# Second-order perturbation theory made rigorous with dressed annihilators: one C–C σ bond and one C–H σ bond of the anion C1=N[CH-]C1

The anion C₃H₄N⁻ (SMILES C1=N[CH-]C1, with its heavy atoms numbered from the left). Bond lengths in Å: C3–C4 1.52; C4–H8 1.10. We keep 4 electrons in 4 localized RHF/6-31G orbitals, and freeze the other 26. Filled in the mean field: 1 = σ(C3–C4), 2 = σ(C4–H8). Empty: 3 = σ*(C4–H8), 4 = σ*(C3–C4).

H = Σ h_pq E_pq + ½ Σ (pq|rs) (E_pq E_rs − δ_qr E_ps), where E_pq = a†_p↑ a_q↑ + a†_p↓ a_q↓. It is defined by these rounded integrals, in units of 10 millihartree, with h_pq = h_qp and (pq|rs) = (qp|rs) = (rs|pq). Any others are zero.
h11 = −191, h22 = −189, h33 = −106, h44 = −100, h12 = −14, h13 = −5, h14 = 17, h23 = −17, h24 = 5, h34 = 4
(11|11) = 67, (11|22) = 40, (11|33) = 42, (11|44) = 61, (22|22) = 67, (22|33) = 63, (22|44) = 39, (33|33) = 64, (33|44) = 42, (44|44) = 61
(12|12) = 2, (13|13) = 2, (14|14) = 15, (23|23) = 16, (24|24) = 2, (34|34) = 2
(11|12) = 2, (11|23) = 9, (11|24) = −3, (11|34) = −1, (22|12) = 2, (22|13) = 3, (22|14) = −9, (22|23) = −1, (22|34) = −1, (33|12) = 2, (33|13) = 2, (33|14) = −10, (44|12) = 1, (44|14) = 1, (44|23) = 10, (44|24) = −2
(12|13) = 2, (12|14) = −1, (12|23) = 1, (12|24) = −2, (12|34) = −2, (13|14) = −1, (13|24) = −1, (13|34) = −2, (14|23) = −4, (23|34) = 1, (24|34) = 2

Proved bounds are rounded outwards, and the gaps between them come from the printed numbers. Means, estimates and other approximate numbers below are rounded one at a time, so a list of them can miss its exact total in the last digit, and one that shows as zero may just be small.

The aim is to bound the lowest energy E of 4 electrons from below. The plan, which follows Hastings, is to square operators that annihilate the ground state to first order in the repulsion. Write E12 for E_pq with p = 1 and q = 2, n1 = E11, T12 = E12 + E21, a1 = a_1↑ and |A|² = A†A.

## Normal order about the mean field

The mean-field determinant Φ = |2200⟩ has the energy −470, which is worked out below. Let i and j run over its filled orbitals and a and b over its empty ones, and count holes and excited electrons by x1 = 2 − n1, x2 = 2 − n2, x3 = n3 and x4 = n4. Then
H = −470 + F + V + V† + W,
where V = ½ Σ (ia|jb) E_ai E_bj excites two electrons:
V = E31² − E31E41 − E31E42 + 7.5 E41² − 4 E41E32 + 8 E32² + E42²
W is the rest of the repulsion, written with operators X_pq (p ≤ q) that give zero on Φ: the de-excitations E_ia, the T_ij and T_ab, and δn_p, which is n_p less its value in Φ. It is Σ (pq|rs) X_pq† X_rs, with a factor ½ on each term in which neither X is a de-excitation. That leaves a one-electron operator F. It is the Fock operator, measured from Φ,
46 x1 + 44 x2 + 86 x3 + 83 x4 − 10 T12 + T14 − 2 T23 + T34
less the self-repulsion that W gives to a single hole or excited electron, which is ½ Σ_k (ik|kj) or ½ Σ_c (ac|cb), summed over the orbitals on its own side:
F = 11.5 x1 + 9.5 x2 + 53 x3 + 51.5 x4 − 8 T12 + T14 − 2 T23 + T34

## A trial state

H is small enough to diagonalize numerically, so we use the ground state and its energy to choose a short trial state, allowing up to seven configurations and 26 determinants in all. For an upper bound, mix these configurations, where |2↑↓0⟩ means a†_1↑ a†_1↓ a†_2↑ a†_3↓ acting on the vacuum, and so on:
φ1 = |2200⟩
φ2 = |2020⟩
φ3 = |0202⟩
φ4 = |↑↑↓↓⟩ − 2|↑↓↑↓⟩ + |↑↓↓↑⟩ + |↓↑↑↓⟩ − 2|↓↑↓↑⟩ + |↓↓↑↑⟩
φ5 = |2↑↓0⟩ − |2↓↑0⟩
φ6 = |0022⟩
φ7 = |2002⟩
The determinant |2200⟩ has the energy −2·191 − 2·189 + 67 + 67 + 4·40 − 2·2 = −470. By the Slater–Condon rules, the lower triangle of ⟨φi|H + 470|φj⟩ is
φ1: 0
φ2: 16, 171
φ3: 15, 0, 172
φ4: −24, −12, −12, 2214
φ5: −4, −2, 0, 0, 198
φ6: 0, 15, 16, −24, 0, 347
φ7: 2, 2, 2, 12, 4, 2, 230
Take ψ = 100 φ1 − 9 φ2 − 9 φ3 + φ4 + 2 φ5 + φ6 − φ7. Then ⟨ψ|H + 470|ψ⟩ = −31308 and ⟨ψ|ψ⟩ = 10184, so E ≤ −470 − 31308/10184 ≤ −473.07.

For comparison, second-order perturbation theory lowers the energy by Σ (ia|jb)(2 (ia|jb) − (ib|ja))/(ε_a + ε_b − ε_i − ε_j). With the diagonal of the Fock matrix as ε, and one term for each set of orbitals, that is 4/264 + 2/261 + 52/259 + 225/258 + 256/260 + 4/254 ≈ 2.10. It is an estimate, and not a bound in either direction.

## Dropping the rest of the repulsion

W gives zero on Φ, so dropping it costs nothing at first order. But it has to be nonnegative, and the factor ½, or the rounding of the integrals, can spoil that. Here T12² has the coefficient 1, |E13|² has 2 and each of their cross terms 2, whose square is more than the product. Add a little of some |X|², and pay for that out of F, using |E_ia|² ≤ x_i + x_a, δn_p² ≤ 2 x_p, and T_pq² ≤ 2 x_p + 2 x_q for two filled or two empty orbitals. Where W has some to spare, it can give to F instead, because an integer q has q² ≥ ±q. We tune these amounts numerically for the best bound, together with the weights of the squares in the next section.

Since the δn add up to zero, δn4 can be eliminated, and an exact Cholesky factorization of the coefficients then shows that
W + 0.2 δn3² + 2 δn4² + 1.2 T12² + 3.1|E13|² + 2.5|E24|² + 0.7 T34² − 3.7 δn1² − 1.3 δn2² ≥ 0.
The terms after W are at most 1.8 x1 + 3.6 x2 + 4.9 x3 + 7.9 x4, which comes out of F.

## Dressing the annihilators

To first order the ground state is (1 − ½ Σ t_iajb E_ai E_bj) Φ, for some amplitudes t. To that order it is annihilated by a_a + θ_a and by a_i† + θ_i, where
θ_a = Σ t_iajb a_i E_bj (summed over i, j, b) and θ_i = −Σ t_iajb a_a† E_bj (summed over a, j, b).
Square each of these with a weight w_p, and add its partner w_p |θ_p†|², and the same for spin down. The squares contain w_p x_p, which comes out of F. Their cross terms add up to exactly V + V† if
t_iajb = (ia|jb)/(w_i + w_a + w_j + w_b).
What remains is the anticommutator w_p (θ†θ + θθ†), in which the partner has cancelled the terms with six fermion operators. To bound it, expand θ = Σ c_m m, where each m is a different product of three operators that create holes or excited electrons. Each m†m + mm† is at most 1. If m and m′ have no factor in common, m† anticommutes with m′. If they share one or two factors, their cross terms are at most ½ |c c′| or |c c′| times the number of holes and excited electrons in the spin orbitals that they don't share.

The constants add up to the second-order formula with w_a in place of ε_a and −w_i in place of ε_i, so the weights should be as large as F allows. Its coefficients of x, after paying for W, are (9.7, 5.9, 48.1, 43.6). There are as many holes as excited electrons, so a chemical potential can move any amount from one side to the other. Only the sums w_i + w_a matter, and the tightest limit is about w2 + w4 ≤ 49.5. It can be worth exceeding a limit, but then the leftover one-electron operator goes negative, and that is paid for below. To avoid that, some must also be kept back for the cross terms, and a term b T_pq between two filled or two empty orbitals needs the amounts kept back from them to have a product of about b² or more. We alternate between tuning and adjusting what is kept back for the cross terms, and stop after three adjustments. Tuning the weights numerically, together with the changes to W, gives
w1 = 22, w2 = 18, w3 = 19, w4 = 18
The second-order formula then gives 4/82 + 2/81 + 52/77 + 225/80 + 256/74 + 4/72 ≈ 7.08.
With Σ for the sum over the two spins, and rounding up,
θ1 = −(2/82) a3†E31 + (1/81) a3†E41 + (1/77) a3†E42 + (1/81) a4†E31 − (15/80) a4†E41 + (4/77) a4†E32
22 Σ (θ1†θ1 + θ1θ1†) ≤ 1.78 + 0.28 x1 + 0.33 x2 + 0.54 x3 + 0.5 x4
θ2 = (4/77) a3†E41 − (16/74) a3†E32 + (1/77) a4†E31 − (2/72) a4†E42
18 Σ (θ2†θ2 + θ2θ2†) ≤ 1.87 + 0.28 x1 + 0.23 x2 + 0.36 x3 + 0.39 x4
θ3 = (2/82) a1E31 − (1/81) a1E41 − (1/77) a1E42 − (4/77) a2E41 + (16/74) a2E32
19 Σ (θ3†θ3 + θ3θ3†) ≤ 1.98 + 0.41 x1 + 0.38 x2 + 0.25 x3 + 0.31 x4
θ4 = −(1/81) a1E31 + (15/80) a1E41 − (4/77) a1E32 − (1/77) a2E31 + (2/72) a2E42
18 Σ (θ4†θ4 + θ4θ4†) ≤ 1.46 + 0.34 x1 + 0.37 x2 + 0.3 x3 + 0.25 x4

Subtracting all this leaves the one-electron operator
−13.61 x1 − 13.41 x2 + 27.65 x3 + 24.15 x4 − 8 T12 + T14 − 2 T23 + T34
It is zero in Φ. Filling the lowest eigenvectors of its matrix, with their eigenvalues bounded in exact arithmetic, shows that it is never below −1.02. Hence
E ≥ −470 − 1.78 − 1.87 − 1.98 − 1.46 − 1.02 = −478.11

The lower bound is at most 5.04 below the upper bound. Evaluating each nonnegative part in ψ shows where that slack lies.

| part | slack |
| --- | --- |
| the squares of the dressed operators | 2.33 |
| their partners | 0.06 |
| the bounds on the anticommutators | 0.12 |
| the dropped W, and the bounds on the terms added to it | 1.21 |
| the leftover one-electron operator | 1.32 |

We also tried keeping parts of |E14|² and |E23|² back from W and dressing them too, but that raised the bound by only about 0.04, so we stay with the simpler proof. For such a try we roughly estimate each de-excitation's gain, and take up to four, in the order of their orbitals, from those whose estimates are over 8% of the largest.

## Result

So −478.11 ≤ E ≤ −473.07 is proved for this Hamiltonian. The window is 5.04 wide (about 50 millihartree), against the 3.07 by which the upper bound lies below the mean-field determinant. Diagonalizing in floating point gives E ≈ −473.13, which isn't part of the proof.

# The same method for one C–C σ bond and one C–H σ bond of the anion C1=N[CH-]C1 with its C4–H8 bond stretched to 1.45 Å

The anion C₃H₄N⁻ (SMILES C1=N[CH-]C1, with its heavy atoms numbered from the left), with its C4–H8 bond stretched from 1.10 to 1.45 Å. Bond lengths in Å: C3–C4 1.52. We keep 4 electrons in 4 localized RHF/6-31G orbitals, and freeze the other 26. Filled in the mean field: 1 = σ(C3–C4), 2 = σ(C4–H8). Empty: 3 = σ*(C4–H8), 4 = σ*(C3–C4).

H = Σ h_pq E_pq + ½ Σ (pq|rs) (E_pq E_rs − δ_qr E_ps), where E_pq = a†_p↑ a_q↑ + a†_p↓ a_q↓. It is defined by these rounded integrals, in units of 10 millihartree, with h_pq = h_qp and (pq|rs) = (qp|rs) = (rs|pq). Any others are zero.
h11 = −186, h22 = −155, h33 = −114, h44 = −93, h12 = −10, h13 = −4, h14 = 14, h23 = −17, h24 = 4, h34 = 5
(11|11) = 67, (11|22) = 36, (11|33) = 41, (11|44) = 62, (22|22) = 55, (22|33) = 54, (22|44) = 35, (33|33) = 58, (33|44) = 40, (44|44) = 61
(12|12) = 2, (13|13) = 2, (14|14) = 15, (23|23) = 15, (24|24) = 1, (34|34) = 2
(11|12) = 1, (11|14) = −1, (11|23) = 10, (11|24) = −3, (22|12) = 2, (22|13) = 2, (22|14) = −7, (22|23) = −2, (22|34) = −1, (33|12) = 2, (33|13) = 2, (33|14) = −10, (33|23) = 2, (44|14) = 1, (44|23) = 10, (44|24) = −2
(12|13) = 2, (12|14) = −2, (12|23) = 1, (12|24) = −1, (12|34) = −1, (13|14) = −1, (13|24) = −1, (13|34) = −2, (14|23) = −4, (14|24) = −1, (14|34) = −1, (23|24) = −1, (23|34) = 1, (24|34) = 1

The aim is to bound the lowest energy E of 4 electrons from below.

## Normal order about the mean field

The mean-field determinant Φ = |2200⟩ has the energy −420, which is worked out below. Let i and j run over its filled orbitals and a and b over its empty ones, and count holes and excited electrons by x1 = 2 − n1, x2 = 2 − n2, x3 = n3 and x4 = n4. Then
H = −420 + F + V + V† + W,
where V = ½ Σ (ia|jb) E_ai E_bj excites two electrons:
V = E31² − E31E41 − E31E42 + 7.5 E41² − 4 E41E32 − E41E42 + 7.5 E32² − E32E42 + 0.5 E42²
W is the rest of the repulsion, written with operators X_pq (p ≤ q) that give zero on Φ: the de-excitations E_ia, the T_ij and T_ab, and δn_p, which is n_p less its value in Φ. That leaves a one-electron operator F. It is the Fock operator, measured from Φ,
49 x1 + 30 x2 + 59 x3 + 85 x4 − 7 T12 − T13 − T23 + 5 T34
less the self-repulsion that W gives to a single hole or excited electron, which is ½ Σ_k (ik|kj) or ½ Σ_c (ac|cb), summed over the orbitals on its own side:
F = 14.5 x1 + 1.5 x2 + 29 x3 + 53.5 x4 − 5.5 T12 − T13 − T23 + 5 T34

## A trial state

H is small enough to diagonalize numerically, so we use the ground state and its energy to choose a short trial state, allowing up to seven configurations and 26 determinants in all. For an upper bound, mix these configurations, where |2↑↓0⟩ means a†_1↑ a†_1↓ a†_2↑ a†_3↓ acting on the vacuum, and so on:
φ1 = |2200⟩
φ2 = |2020⟩
φ3 = |0202⟩
φ4 = |↑↑↓↓⟩ − 2|↑↓↑↓⟩ + |↑↓↓↑⟩ + |↓↑↑↓⟩ − 2|↓↑↓↑⟩ + |↓↓↑↑⟩
φ5 = |2↑↓0⟩ − |2↓↑0⟩
φ6 = |0022⟩
φ7 = |20↑↓⟩ − |20↓↑⟩
The determinant |2200⟩ has the energy −2·186 − 2·155 + 67 + 55 + 4·36 − 2·2 = −420. By the Slater–Condon rules, the lower triangle of ⟨φi|H + 420|φj⟩ is
φ1: 0
φ2: 15, 105
φ3: 15, 0, 178
φ4: −24, −18, −18, 1848
φ5: −2, 6, 0, −18, 130
φ6: 0, 15, 15, −24, 0, 281
φ7: −2, 12, 0, 36, 2, 2, 278
Take ψ = 100 φ1 − 14 φ2 − 8 φ3 + φ4 + 2 φ5 + φ6 + φ7. Then ⟨ψ|H + 420|ψ⟩ = −37677 and ⟨ψ|ψ⟩ = 10283, so E ≤ −420 − 37677/10283 ≤ −423.66.

For comparison, second-order perturbation theory lowers the energy by Σ (ia|jb)(2 (ia|jb) − (ib|ja))/(ε_a + ε_b − ε_i − ε_j). With the diagonal of the Fock matrix as ε, and one term for each set of orbitals, that is 4/216 + 2/242 + 52/223 + 225/268 + 2/249 + 225/178 + 2/204 + 1/230 ≈ 2.39.

## Dropping the rest of the repulsion

W gives zero on Φ, so dropping it costs nothing at first order. But it has to be nonnegative, and the factor ½, or the rounding of the integrals, can spoil that. Here T12² has the coefficient 1, |E13|² has 2 and each of their cross terms 2, whose square is more than the product. Add a little of some |X|², and pay for that out of F, using |E_ia|² ≤ x_i + x_a, δn_p² ≤ 2 x_p, and T_pq² ≤ 2 x_p + 2 x_q for two filled or two empty orbitals. Where W has some to spare, it can give to F instead, because an integer q has q² ≥ ±q.

Since the δn add up to zero, δn4 can be eliminated, and an exact Cholesky factorization of the coefficients then shows that
W + 2.1 δn4² + T12² + 2.6|E13|² + 1.4|E24|² + 0.7 T34² − 1.8 δn1² − 0.2 δn2² ≥ 0.
The terms after W are at most 2.8 x1 + 3.2 x2 + 4 x3 + 7 x4, which comes out of F.

## Dressing the annihilators

The constants add up to the second-order formula with w_a in place of ε_a and −w_i in place of ε_i, so the weights should be as large as F allows. Its coefficients of x, after paying for W, are (11.7, −1.7, 25, 46.5). Only the sums w_i + w_a matter, and the tightest limit is about w2 + w3 ≤ 23.3. It can be worth exceeding a limit, but then the leftover one-electron operator goes negative, and that is paid for below. Tuning the weights numerically, together with the changes to W, gives
w1 = 13, w2 = 6.2, w3 = 6.2, w4 = 18
The second-order formula then gives 4/38.4 + 2/50.2 + 52/43.4 + 225/62 + 2/55.2 + 225/24.8 + 2/36.6 + 1/48.4 ≈ 14.16.
With Σ for the sum over the two spins, and rounding up,
θ1 = −(2/38.4) a3†E31 + (1/50.2) a3†E41 + (1/43.4) a3†E42 + (1/50.2) a4†E31 − (15/62) a4†E41 + (4/43.4) a4†E32 + (1/55.2) a4†E42
13 Σ (θ1†θ1 + θ1θ1†) ≤ 1.99 + 0.47 x1 + 0.59 x2 + 0.85 x3 + 0.78 x4
θ2 = (4/43.4) a3†E41 − (15/24.8) a3†E32 + (1/36.6) a3†E42 + (1/43.4) a4†E31 + (1/55.2) a4†E41 + (1/36.6) a4†E32 − (1/48.4) a4†E42
6.2 Σ (θ2†θ2 + θ2θ2†) ≤ 4.74 + 0.46 x1 + 0.4 x2 + 0.71 x3 + 0.74 x4
θ3 = (2/38.4) a1E31 − (1/50.2) a1E41 − (1/43.4) a1E42 − (4/43.4) a2E41 + (15/24.8) a2E32 − (1/36.6) a2E42
6.2 Σ (θ3†θ3 + θ3θ3†) ≤ 4.76 + 0.68 x1 + 0.65 x2 + 0.49 x3 + 0.56 x4
θ4 = −(1/50.2) a1E31 + (15/62) a1E41 − (4/43.4) a1E32 − (1/55.2) a1E42 − (1/43.4) a2E31 − (1/55.2) a2E41 − (1/36.6) a2E32 + (1/48.4) a2E42
18 Σ (θ4†θ4 + θ4θ4†) ≤ 2.69 + 0.95 x1 + 1.04 x2 + 0.82 x3 + 0.61 x4

Subtracting all this leaves the one-electron operator
−3.86 x1 − 10.58 x2 + 15.93 x3 + 25.81 x4 − 5.5 T12 − T13 − T23 + 5 T34
It is zero in Φ. Filling the lowest eigenvectors of its matrix, with their eigenvalues bounded in exact arithmetic, shows that it is never below −0.73. Hence
E ≥ −420 − 1.99 − 4.74 − 4.76 − 2.69 − 0.73 = −434.91

The lower bound is at most 11.25 below the upper bound.

| part | slack |
| --- | --- |
| the squares of the dressed operators | 7.85 |
| their partners | 0.22 |
| the bounds on the anticommutators | 0.35 |
| the dropped W, and the bounds on the terms added to it | 1.66 |
| the leftover one-electron operator | 1.16 |
| rounding of the total and of the rows above | 0.01 |

## Dressing the de-excitations too

The squares would vanish on the ground state, to first order, if their amplitudes were right. But moving the pair from 2 to 3 has t ≈ 0.60, against 0.14 in ψ, because its denominator is too small. The dropped W contains (ia|ia) |E_ia|², which repels the state in which both electrons have moved from i to a. So keep a part k |E_ia|² back from W, and dress it as well. Between the occupations (2, 0) and (0, 2) of i and a, |E_ia|² + t (E_ai² + E_ia²) + 2t² is at least the square 2 (t, 1)ᵀ(t, 1), and elsewhere it is nonnegative. That adds 2k to the denominator D = 2 w_i + 2 w_a of this one amplitude. If all of K = (ia|ia) could be kept, the gain would be K²/D − K²/(D + 2K).

| i → a | K | D | estimated gain |
| --- | --- | --- | --- |
| 1 → 3 | 2 | 38.4 | 0.01 |
| 1 → 4 | 15 | 62 | 1.18 |
| 2 → 3 | 15 | 24.8 | 4.97 |
| 2 → 4 | 1 | 48.4 | 0.00 |

But the more is kept, the more it costs to keep the rest of W nonnegative. In this step we consider only the de-excitations whose estimated gains are over 8% of the largest, and at most the first four of those. Try it for 1 → 4 and 2 → 3. Tuning everything again keeps little or nothing for 1 → 4, so leave that one out and tune once more. That gives k = 4 for 2 → 3.

Since the δn add up to zero, δn4 can be eliminated, and an exact Cholesky factorization of the coefficients then shows that
W − 4|E23|² + 2.5 δn4² + 0.9 T12² + 2.8|E13|² + 0.3|E14|² + 1.4|E24|² + 0.7 T34² − 2.4 δn1² − 0.1 δn3² ≥ 0.
Apart from those kept back, the terms after W are at most 2.5 x1 + 3.2 x2 + 4.1 x3 + 8.1 x4, which comes out of F.

The weights from the same tuning are
w1 = 16, w2 = 5.9, w3 = 5.9, w4 = 19
for which the second-order formula gives 4/43.8 + 2/56.9 + 52/46.8 + 225/70 + 2/59.9 + 225/31.6 + 2/36.7 + 1/49.8 ≈ 11.68.
With the new denominators in the θ,
16 Σ (θ1†θ1 + θ1θ1†) ≤ 1.95 + 0.47 x1 + 0.6 x2 + 0.84 x3 + 0.78 x4
5.9 Σ (θ2†θ2 + θ2θ2†) ≤ 2.83 + 0.33 x1 + 0.29 x2 + 0.52 x3 + 0.54 x4
5.9 Σ (θ3†θ3 + θ3θ3†) ≤ 2.84 + 0.48 x1 + 0.45 x2 + 0.35 x3 + 0.41 x4
19 Σ (θ4†θ4 + θ4θ4†) ≤ 2.28 + 0.84 x1 + 0.92 x2 + 0.72 x3 + 0.54 x4
4 (|E23|² + (15/31.6)(E32² + E23²)) ≥ −1.81

Subtracting all this leaves the one-electron operator
−6.12 x1 − 9.86 x2 + 16.57 x3 + 24.13 x4 − 5.5 T12 − T13 − T23 + 5 T34
It is zero in Φ. Filling the lowest eigenvectors of its matrix, with their eigenvalues bounded in exact arithmetic, shows that it is never below −0.47. Hence
E ≥ −420 − 1.95 − 2.83 − 2.84 − 2.28 − 1.81 − 0.47 = −432.18

The lower bound is at most 8.52 below the upper bound.

| part | slack |
| --- | --- |
| the squares of the dressed operators | 4.73 |
| their partners | 0.14 |
| the bounds on the anticommutators | 0.29 |
| the dressed E23 | 0.94 |
| the dropped W, and the bounds on the terms added to it | 1.51 |
| the leftover one-electron operator | 0.91 |

## Result

So −432.18 ≤ E ≤ −423.66 is proved for this Hamiltonian. The window is 8.52 wide (about 85 millihartree), against the 3.66 by which the upper bound lies below the mean-field determinant. Diagonalizing in floating point gives E ≈ −423.76, which isn't part of the proof.

# The same method for one Si–H σ bond and two lone pairs of chlorosilane

Chlorosilane (ClH₃Si, SMILES Cl[SiH3]). Its heavy atoms lie along y. Bond lengths in Å: Si–H4 1.46. We keep 6 electrons in 4 localized RHF/6-31G orbitals, and freeze the other 28. Filled in the mean field: 1 = σ(Si–H4), 2 = pz(Cl), 3 = px(Cl). Empty: 4 = σ*(Si–H4).

H = Σ h_pq E_pq + ½ Σ (pq|rs) (E_pq E_rs − δ_qr E_ps), where E_pq = a†_p↑ a_q↑ + a†_p↓ a_q↓. It is defined by these rounded integrals, in units of 10 millihartree, with h_pq = h_qp and (pq|rs) = (qp|rs) = (rs|pq). Any others are zero.
h11 = −197, h22 = −228, h33 = −228, h44 = −134, h13 = 4, h14 = −1, h34 = −6
(11|11) = 57, (11|22) = 20, (11|33) = 20, (11|44) = 50, (22|22) = 52, (22|33) = 46, (22|44) = 22, (33|33) = 52, (33|44) = 22, (44|44) = 48
(14|14) = 12, (23|23) = 3, (34|34) = 1
(11|13) = 1, (11|14) = −9, (11|34) = −3, (22|13) = −1, (22|14) = 2, (22|34) = 3, (33|13) = −1, (33|14) = 2, (33|34) = 4, (44|13) = 1, (44|14) = −8, (44|34) = −2
(13|14) = −1, (14|34) = 1

The aim is to bound the lowest energy E of 6 electrons from below.

## Normal order about the mean field

The mean-field determinant Φ = |2220⟩ has the energy −807, which is worked out below. Let i and j run over its filled orbitals and a and b over its empty ones, and count holes and excited electrons by x1 = 2 − n1, x2 = 2 − n2, x3 = 2 − n3 and x4 = n4. Then
H = −807 + F + V + V† + W,
where V = ½ Σ (ia|jb) E_ai E_bj excites two electrons:
V = 6 E41² + E41E43 + 0.5 E43²
W is the rest of the repulsion, written with operators X_pq (p ≤ q) that give zero on Φ: the de-excitations E_ia, the T_ij and T_ab, and δn_p, which is n_p less its value in Φ. That leaves a one-electron operator F. It is the Fock operator, measured from Φ,
60 x1 + 47 x2 + 47 x3 + 41 x4 + 2 T13 − 2 T14 − T34
less the self-repulsion that W gives to a single hole or excited electron, which is ½ Σ_k (ik|kj) or ½ Σ_c (ac|cb), summed over the orbitals on its own side:
F = 31.5 x1 + 19.5 x2 + 19.5 x3 + 17 x4 + 2 T13 − 2 T14 − T34

## A trial state

H is small enough to diagonalize numerically, so we use the ground state and its energy to choose a short trial state, allowing up to seven configurations and 26 determinants in all. For an upper bound, mix these configurations, where |↑22↓⟩ means a†_1↑ a†_2↑ a†_2↓ a†_3↑ a†_3↓ a†_4↓ acting on the vacuum, and so on:
φ1 = |2220⟩
φ2 = |0222⟩
φ3 = |↑22↓⟩ − |↓22↑⟩
φ4 = |22↑↓⟩ − |22↓↑⟩
The determinant |2220⟩ has the energy −2·197 − 2·228 − 2·228 + 57 + 52 + 52 + 4·20 + 4·20 + 4·46 − 2·3 = −807. By the Slater–Condon rules, the lower triangle of ⟨φi|H + 807|φj⟩ is
φ1: 0
φ2: 12, 131
φ3: −4, −2, 150
φ4: −2, 2, −2, 136
Take ψ = 100 φ1 − 9 φ2 + 3 φ3 + 2 φ4. Then ⟨ψ|H + 807|ψ⟩ = −12283 and ⟨ψ|ψ⟩ = 10107, so E ≤ −807 − 12283/10107 ≤ −808.21.

For comparison, second-order perturbation theory lowers the energy by Σ (ia|jb)(2 (ia|jb) − (ib|ja))/(ε_a + ε_b − ε_i − ε_j). With the diagonal of the Fock matrix as ε, and one term for each set of orbitals, that is 144/202 + 2/189 + 1/176 ≈ 0.73.

## Dropping the rest of the repulsion

W gives zero on Φ, so dropping it costs nothing at first order. But it has to be nonnegative, and the factor ½, or the rounding of the integrals, can spoil that. Here T13² has the coefficient 0, |E14|² has 12 and each of their cross terms −1, whose square is more than the product. Add a little of some |X|², and pay for that out of F, using |E_ia|² ≤ x_i + x_a, δn_p² ≤ 2 x_p, and T_pq² ≤ 2 x_p + 2 x_q for two filled or two empty orbitals. Where W has some to spare, it can give to F instead, because an integer q has q² ≥ ±q.

Since the δn add up to zero, δn4 can be eliminated, and an exact Cholesky factorization of the coefficients then shows that
W + 0.1 δn2² + 0.2 T13² + 0.8|E34|² − 0.3 δn1² − 1.5 δn4² ≥ 0.
The terms after W are at most 0.1 x1 + 0.2 x2 + 1.2 x3 − 0.7 x4, which comes out of F.

## Dressing the annihilators

The constants add up to the second-order formula with w_a in place of ε_a and −w_i in place of ε_i, so the weights should be as large as F allows. Its coefficients of x, after paying for W, are (31.4, 19.3, 18.3, 17.7). Only the sums w_i + w_a matter, and the tightest limit is about w3 + w4 ≤ 36. It can be worth exceeding a limit, but then the leftover one-electron operator goes negative, and that is paid for below. Tuning the weights numerically, together with the changes to W, gives
w1 = 31, w2 = 0, w3 = 5.5, w4 = 5.5
The second-order formula then gives 144/73 + 2/47.5 + 1/22 ≈ 2.06.
With Σ for the sum over the two spins, and rounding up,
θ1 = −(12/73) a4†E41 − (1/47.5) a4†E43
31 Σ (θ1†θ1 + θ1θ1†) ≤ 1.71 + 0.11 x1 + 0.11 x3
θ3 = −(1/47.5) a4†E41 − (1/22) a4†E43
5.5 Σ (θ3†θ3 + θ3θ3†) ≤ 0.03 + 0.01 x1 + 0.01 x3
θ4 = (12/73) a1E41 + (1/47.5) a1E43 + (1/47.5) a3E41 + (1/22) a3E43
5.5 Σ (θ4†θ4 + θ4θ4†) ≤ 0.33 + 0.1 x1 + 0.1 x3

Subtracting all this leaves the one-electron operator
0.18 x1 + 19.3 x2 + 12.58 x3 + 12.2 x4 + 2 T13 − 2 T14 − T34
It is zero in Φ. Filling the lowest eigenvectors of its matrix, with their eigenvalues bounded in exact arithmetic, shows that it is never below −0.77. Hence
E ≥ −807 − 1.71 − 0.03 − 0.33 − 0.77 = −809.84

The lower bound is at most 1.63 below the upper bound.

| part | slack |
| --- | --- |
| the squares of the dressed operators | 0.56 |
| their partners | 0.02 |
| the bounds on the anticommutators | 0.02 |
| the dropped W, and the bounds on the terms added to it | 0.32 |
| the leftover one-electron operator | 0.71 |

## Dressing the de-excitations too

The squares would vanish on the ground state, to first order, if their amplitudes were right. But moving the pair from 1 to 4 has t ≈ 0.16, against 0.090 in ψ, because its denominator is too small. So keep a part k |E_ia|² back from W, and dress it as well.

| i → a | K | D | estimated gain |
| --- | --- | --- | --- |
| 1 → 4 | 12 | 73 | 0.49 |
| 3 → 4 | 1 | 22 | 0.00 |

Try it for 1 → 4. Tuning everything again gives k = 5.8 for 1 → 4.

Since the δn add up to zero, δn4 can be eliminated, and an exact Cholesky factorization of the coefficients then shows that
W − 5.8|E14|² + 0.1 δn2² + 0.4 T13² + 1.3|E34|² − 0.3 δn1² − 1.5 δn4² ≥ 0.
Apart from those kept back, the terms after W are at most 0.5 x1 + 0.2 x2 + 2.1 x3 − 0.2 x4, which comes out of F.

The weights from the same tuning are
w1 = 29, w2 = 0, w3 = 5.3, w4 = 5.3
for which the second-order formula gives 144/80.2 + 2/44.9 + 1/21.2 ≈ 1.89.
With the new denominators in the θ,
29 Σ (θ1†θ1 + θ1θ1†) ≤ 1.33 + 0.1 x1 + 0.1 x3
5.3 Σ (θ3†θ3 + θ3θ3†) ≤ 0.03 + 0.01 x1 + 0.01 x3
5.3 Σ (θ4†θ4 + θ4θ4†) ≤ 0.28 + 0.09 x1 + 0.09 x3
5.8 (|E14|² + (12/80.2)(E41² + E14²)) ≥ −0.26

Subtracting all this leaves the one-electron operator
1.8 x1 + 19.3 x2 + 11.9 x3 + 11.9 x4 + 2 T13 − 2 T14 − T34
It is zero in Φ. Filling the lowest eigenvectors of its matrix, with their eigenvalues bounded in exact arithmetic, shows that it is never below −0.71. Hence
E ≥ −807 − 1.33 − 0.03 − 0.28 − 0.26 − 0.71 = −809.61

The lower bound is at most 1.40 below the upper bound.

| part | slack |
| --- | --- |
| the squares of the dressed operators | 0.40 |
| their partners | 0.01 |
| the bounds on the anticommutators | 0.02 |
| the dressed E14 | 0.06 |
| the dropped W, and the bounds on the terms added to it | 0.22 |
| the leftover one-electron operator | 0.67 |
| rounding of the total and of the rows above | 0.02 |

## Result

So −809.61 ≤ E ≤ −808.21 is proved for this Hamiltonian. The window is 1.40 wide (about 14 millihartree), against the 1.21 by which the upper bound lies below the mean-field determinant. Diagonalizing in floating point gives E ≈ −808.24, which isn't part of the proof.